A sum of squares for a compass model on an infinite decorated chain of three sites per cell

Each site has a spin ½ with Pauli matrices X, Y, Z, and a string is a product of these. H is the sum of h over all shifts of the site numbers by multiples of 3. Enclose the ground-state energy per cell, e₀, for
  (a) h = 3Z₁Z₂ + 3Y₁Y₃ + 4X₂X₅ + 3X₃X₄
  (b) h = −Y₁Y₂ − Z₁Z₃ − X₂X₅ − X₃X₄

Bounds are rounded outwards (lower ones down, upper ones up). Unless stated otherwise, percentages come from the rounded numbers as printed.

(a) Giving each term its own lowest eigenvalue, e₀ ≥ −13. The aim is to write the energy as a constant plus squares A†A, whose means cannot be negative. H is unchanged by shifts. Average the ground state over them, and write ≃ between operators that then have equal means. In A†A, two strings with real coefficients leave a cross term only if they commute, and a relative factor i reverses that. Take
  A₁ = 5 + 5X₂X₅ + 2Z₄Z₅
    A₁² = 54 + 50X₂X₅ + 20Z₄Z₅ ≃ 54 + 50X₂X₅ + 20Z₁Z₂
  A₂ = 1 + 3Z₄Z₅ + 2iX₃Y₄Z₅ − 2iX₄Z₅Y₆
    A₂†A₂ = 18 + 6Z₄Z₅ + 12X₃X₄ + 12Y₄Y₆ ≃ 18 + 6Z₁Z₂ + 12X₃X₄ + 12Y₁Y₃
Let W = 3A₁² + 10A₂†A₂, and compare it with the energy term by term:
operator | coefficient in W | in 40h
Z₁Z₂ | 3·20 + 10·6 = 120 | 120
Y₁Y₃ | 10·12 = 120 | 120
X₂X₅ | 3·50 = 150 | 160
X₃X₄ | 10·12 = 120 | 120
1 | 3·54 + 10·18 = 342 | 0
So 40h ≃ W − 342 + 10X₂X₅. As ⟨W⟩ ≥ 0 and no string's mean exceeds 1 in size, e₀ ≥ (−342 − 10)/40 = −44/5 = −8.8.

For an upper bound, start from the uniform mixture with X₃X₄ = X₂X₅ = X₆X₇ = X₅X₈ = −1, repeated every six sites. With c = cos θ and s = sin θ, U = exp(iθG/2) has U†PU = cP + i·sPG if P anticommutes with G. Apply U, with all its repeats, in turn for
  G = Y₁Z₃X₄, c₁ = 15/17, s₁ = −8/17
  G = X₃Z₄Y₆, c₂ = 12/13, s₂ = −5/13
  G = Z₄Y₅X₈, c₃ = 24/25, s₃ = 7/25
Only products of the fixed strings have nonzero means in the starting state, so ⟨Z₁Z₂⟩ = 0, ⟨Y₁Y₃⟩ = s₁c₂ = −96/221, ⟨X₂X₅⟩ = ⟨X₅X₈⟩ = −c₃ = −24/25, ⟨X₃X₄⟩ = −c₁c₂c₃ = −864/1105, ⟨Z₄Z₅⟩ = −s₃ = −7/25, ⟨Y₄Y₆⟩ = c₁s₂c₃ = −72/221, ⟨X₆X₇⟩ = −c₁c₂ = −180/221. The terms of h and of its shift by 3 give e₀ ≤ [3·(−96/221) + 4·(−24/25) + 3·(−864/1105) + 3·(−7/25) + 3·(−72/221) + 4·(−24/25) + 3·(−180/221)]/2 ≤ −7.7948.

Hence −8.8 ≤ e₀ ≤ −7.7948, a gap of 13% of the trial energy's depth below the spectrum's mean (at 0). A ring of 12 sites gives −8.304 (uncertified). Of the unrounded lower bound's slack in that ring, in shares rounded to add up, the squares in turn hold 33%, 64%, and the leftover terms 3%.

(b) Term by term, e₀ ≥ −4. Average as before. Take
  A₁ = 1 − 3Y₄Y₅ − 2iX₃Z₄Y₅ + 2iX₄Y₅Z₆
    A₁†A₁ = 18 − 6Y₄Y₅ − 12X₃X₄ − 12Z₄Z₆ ≃ 18 − 6Y₁Y₂ − 12X₃X₄ − 12Z₁Z₃
  A₂ = 2 − 2X₂X₅ − Y₄Y₅
    A₂² = 9 − 8X₂X₅ − 4Y₄Y₅ ≃ 9 − 8X₂X₅ − 4Y₁Y₂
Let W = 2A₁†A₁ + 3A₂²:
operator | in W | in 24h
Y₁Y₂ | 2·(−6) + 3·(−4) = −24 | −24
Z₁Z₃ | 2·(−12) = −24 | −24
X₂X₅ | 3·(−8) = −24 | −24
X₃X₄ | 2·(−12) = −24 | −24
1 | 2·18 + 3·9 = 63 | 0
So 24h ≃ W − 63. As ⟨W⟩ ≥ 0, e₀ ≥ −21/8 = −2.625.

For an upper bound, take the state (unnormalized, with Z = 1 on ↑), repeated every three sites:
  4|↑↑↑⟩ + 2|↑↑↓⟩ + 5|↑↓↑⟩ + 3|↑↓↓⟩ + 3|↓↑↑⟩ + 5|↓↑↓⟩ + 2|↓↓↑⟩ + 4|↓↓↓⟩ on sites 1, 2 and 3, with ⟨X₁⟩ = 22/27, ⟨X₂⟩ = 26/27, ⟨X₃⟩ = 23/27, ⟨Y₁Y₂⟩ = 7/27, ⟨Z₁Z₃⟩ = 14/27
A term's mean is the product of its parts' means in the blocks. This gives ⟨h⟩ = −7/27 − 14/27 − (26/27)·(26/27) − (23/27)·(22/27) = −583/243 ≤ −2.3991.

Hence −2.625 ≤ e₀ ≤ −2.3991, a gap of 9.4% of the trial energy's depth below the spectrum's mean (at 0). A ring of 12 sites gives −2.461. The squares hold 59%, 41%.